Beyond T2 with three-electron density matrices: nitryl chloride (NO₂Cl), (8e, 8o)

The model geometry is planar C2v, with these bond lengths in Å: N–Cl 1.88; each N–O 1.18. Angle: O1–N–O2 133°. H is the Coulomb Hamiltonian of 8 electrons in the 8 natural orbitals of a ¹A₁ CASSCF/def2-SVP solution, with 16 inner orbitals (8 a₁, 3 b₁, 5 b₂) kept full. This finite model is defined by its integrals in double precision, and its lower bounds say nothing about the continuum.

Orbitals (C2v labels; main atomic weights):
1 (a₁): σ(N–O); O 2p 54%, N 2s 40%
2 (b₂): σ(N–O); O 2p 59%, N 2p 39%
3 (a₁): σ(N–Cl); Cl 3p 51%, N 2p 37%
4 (a₂): nonbonding π; O 2p 99%
5 (b₁): π*(N–O); O 2p 54%, N 2p 41%
6 (a₁): σ*(N–Cl); Cl 3p 44%, N 2p 23%, N 2s 16%
7 (a₁): σ*(N–O); O 2p 37%, N 2s 28%, N 2p 20%
8 (b₂): σ*(N–O); N 2p 43%, O 2p 34%

The determinant Φ with occupations |22220000⟩ lies at −663.1693 hartree. E is H's lowest singlet eigenvalue, in millihartree (mEh) from there, and −E will be called the correlation energy. How much of the gap that the two-electron conditions leave do the four three-electron conditions close, and which of them matter?

Energy bounds are rounded outwards (lower ones down, upper ones up). The gaps and percentages that follow come from the printed numbers, except the last sentence's shares, which are rounded to add up to 100%.

⟨H⟩ is linear in the one- and two-electron density matrices (the moments), so its minimum under conditions that every state obeys is a lower bound, here certified in interval arithmetic. The minimizing moments are called the optimum. With annihilators a, occupations n = a†a and their total N, ⟨B†B⟩ ≥ 0 for any linear combination B of monomials aa (D), a†a† (Q) or a†a (G). For aaa (T1) or a†aa (T2), the three-electron terms cancel in ⟨B†B + BB†⟩ ≥ 0. The moments are spin-invariant, and obey the sum rules ⟨X(N − 8)⟩ = ⟨XS_z⟩ = 0 for X = 1 or a†a.

Full CI (480 ¹A₁ functions) gives a state Ψ with the leading weights |22220000⟩ 0.909, |22202000⟩ 0.039, |22020200⟩ 0.023, |21211010⟩ 0.0068, |11220011⟩ 0.0038, |20220002⟩ 0.0023. Ψ proves E ≤ −141.3011 and is numerically exact, so a lower bound's gap to that is its own slack. With two-electron moments alone:
conditions | E ≥ | gap | gap over −E | seconds
DQG | −157.46 | 16.1589 | 11% | 0.2
DQG+T1 | −146.51 | 5.2089 | 3.7% | 0.4
DQG+T1+T2 | −141.896 | 0.5949 | 0.42% | 2.1

T1 and T2 each ask only that a sum of two squares be positive. With three-electron moments as further unknowns, each square can be held positive alone: ⟨B†B⟩ ≥ 0 for B of type aaa (D3) and a†a†a† (Q3), which add up to T1, and a†aa (E3) and a†a†a (F3), which add up to T2. The sum rules, now also with X = a†a†aa, tie the 56 electron triples to the 28 pairs. The unknowns grow from 337 to 4,431, and the new conditions are matrices of these sizes, by spatial symmetry.
operators | a₁ | a₂ | b₁ | b₂
D3, Q3, spin 1/2 | 48 | 37 | 37 | 46
D3, Q3, spin 3/2 | 10 | 15 | 15 | 16
E3, F3, spin 1/2 | 148 | 112 | 112 | 140
E3, F3, spin 3/2 | 58 | 52 | 52 | 62

Each line below adds some of them to DQG+T1+T2. An eigenvalue is the least value of a condition's mean square over B with coefficients of norm 1, and the last column has those below −10⁻⁵ of the conditions left out, at the optimum found. That optimum is uncertified. Its three-electron moments do not enter ⟨H⟩ and need not be unique, so one violated inequality can sometimes be mended at no cost, even where the whole condition cannot.
added | E ≥ | gap over −E | share of the DQG+T1+T2 gap closed | seconds | eigenvalues
D3 and Q3 | −141.896 | 0.42% | 0% | 55 | E3 −0.0050, F3 −0.0052
E3 | −141.528 | 0.16% | 62% | 56 | D3 −0.00002, Q3 −0.00099, F3 −0.0014
F3 | −141.558 | 0.18% | 57% | 59 | D3 −0.0016, Q3 −0.00002, E3 −0.0024
E3 and F3 | −141.3799 | 0.056% | 87% | 66 | D3 −0.00002, Q3 −0.00001
all four | −141.3789 | 0.055% | 87% | 75 | –

With D3 and Q3, the optimum violates F3, for example on orbitals 3 [σ(N–Cl)], 4 [nonbonding π] and 6 [σ*(N–Cl)]. Take B₁ = a†₄↑a†₆↑a₃↓ and B₂ = a†₃↑a†₄↑a₆↓.
rounded mean of | Ψ | optimum
B₁†B₁ = n₃↓(1−n₄↑)(1−n₆↑) = n₃↓ − n₃↓n₄↑ − n₃↓n₆↑ + n₃↓n₄↑n₆↑ | 0.04504 | 0.04517
B₂†B₂ = (1−n₃↑)(1−n₄↑)n₆↓ | 0.00112 | 0.00092
B₁†B₂ = (1−n₄↑)a†₃↑a†₃↓a₆↓a₆↑ | −0.00693 | −0.00673
In the last column the cross term's size exceeds the Cauchy–Schwarz limit √(0.04517×0.00092) = 0.00645. For B = B₁ + 6B₂, ⟨B†B⟩ = 0.04517 + 36×0.00092 − 12×0.00673 = −0.00247, against 0.00220 in Ψ. T2 lets this pass, because the optimum's ⟨BB†⟩ is about 32, which makes up for it. Imposing this 2×2 block alone gains next to nothing.

With E3, the optimum violates F3, for example on orbitals 1, 2 [σ(N–O)], 3 [σ(N–Cl)], 4 [nonbonding π] and 5 [π*(N–O)]. Take B₁ = a†₅↑a†₅↓a₂↓, B₂ = a†₄↑a†₄↓a₂↓ and B₃ = a†₁↑a†₂↑a₃↑.
rounded mean of | Ψ | optimum
B₁†B₁ = n₂↓(1−n₅↑)(1−n₅↓) = n₂↓ − n₂↓n₅↑ − n₂↓n₅↓ + n₂↓n₅↑n₅↓ | 0.94011 | 0.93995
B₂†B₂ = n₂↓(1−n₄↑)(1−n₄↓) | 0.04096 | 0.04102
B₃†B₃ = (1−n₁↑)(1−n₂↑)n₃↑ | 0.00024 | 0.00025
B₁†B₂ = n₂↓a†₄↑a†₄↓a₅↓a₅↑ | −0.19540 | −0.19548
B₁†B₃ = a†₂↓a₅↓a₅↑a†₁↑a†₂↑a₃↑ = a†₁↑a†₂↑a†₂↓a₅↓a₅↑a₃↑ | 0.00000 | 0.00012
B₂†B₃ = a†₂↓a₄↓a₄↑a†₁↑a†₂↑a₃↑ = a†₁↑a†₂↑a†₂↓a₄↓a₄↑a₃↑ | 0.00000 | −0.00068
For B = B₁ + 5B₂ + 5B₃, the last column gives ⟨B†B⟩ = 0.93995 + 25×0.04102 + 25×0.00025 − 10×0.19548 + 10×0.00012 − 50×0.00068 = −0.01590, against 0.01611 in Ψ. T2 lets this pass, because the optimum's ⟨BB†⟩ is about 0.87, which makes up for it. Imposing this 3×3 block alone gains next to nothing.

With F3, the optimum violates E3, for example on orbitals 5 [π*(N–O)], 6 [σ*(N–Cl)] and 7, 8 [σ*(N–O)]. Take B₁ = a†₈↓a₆↑a₅↑ and B₂ = a†₅↓a₈↑a₇↑.
rounded mean of | Ψ | optimum
B₁†B₁ = n₅↑n₆↑(1−n₈↓) = n₅↑n₆↑ − n₅↑n₆↑n₈↓ | 0.0014 | 0.0013
B₂†B₂ = (1−n₅↓)n₇↑n₈↑ | 0.0002 | 0.0002
B₁†B₂ = a†₅↑a†₆↑a₈↓a†₅↓a₈↑a₇↑ = a†₅↑a†₅↓a†₆↑a₈↓a₈↑a₇↑ | 0.0000 | −0.0016
In the last column the cross term's size exceeds the Cauchy–Schwarz limit √(0.0013×0.0002) = 0.0005. For B = B₁ + B₂, ⟨B†B⟩ = 0.0013 + 0.0002 − 2×0.0016 = −0.0017, against 0.0016 in Ψ. T2 lets this pass, because the optimum's ⟨BB†⟩ is about 0.052, which makes up for it. Imposing this 2×2 block alone gains next to nothing.

The optima can be compared with Ψ. In this selection, n with no arrow counts both spins, and S is an orbital's spin.
rounded mean of | Ψ | all four | DQG+T1+T2 | DQG
n₁ | 1.986 | 1.986 | 1.986 | 1.980
n₂ | 1.976 | 1.976 | 1.975 | 1.973
n₃ | 1.944 | 1.944 | 1.944 | 1.941
n₄ | 1.906 | 1.906 | 1.906 | 1.898
n₅ | 0.094 | 0.094 | 0.095 | 0.101
n₆ | 0.056 | 0.056 | 0.056 | 0.060
n₇ | 0.021 | 0.022 | 0.022 | 0.026
n₈ | 0.016 | 0.016 | 0.016 | 0.021
a†₅↑a†₅↓a₄↓a₄↑ | −0.197 | −0.197 | −0.197 | −0.200
a†₆↑a†₆↓a₃↓a₃↑ | −0.155 | −0.155 | −0.155 | −0.161
a†₈↑a†₈↓a₂↓a₂↑ | −0.049 | −0.049 | −0.050 | −0.060
S₄·S₅ | −0.008 | −0.008 | −0.008 | −0.008
S₂·S₇ | −0.004 | −0.004 | −0.004 | −0.007

So −141.3789 ≤ E ≤ −141.3011. The three-electron conditions divide the gap by about 0.5949/0.0778 = 7.6, for 36 times the run time. What is left is the sum of the certificate's squares in Ψ. In the one found, before rounding, F3 holds 51%, E3 holds 46% and the others 3%.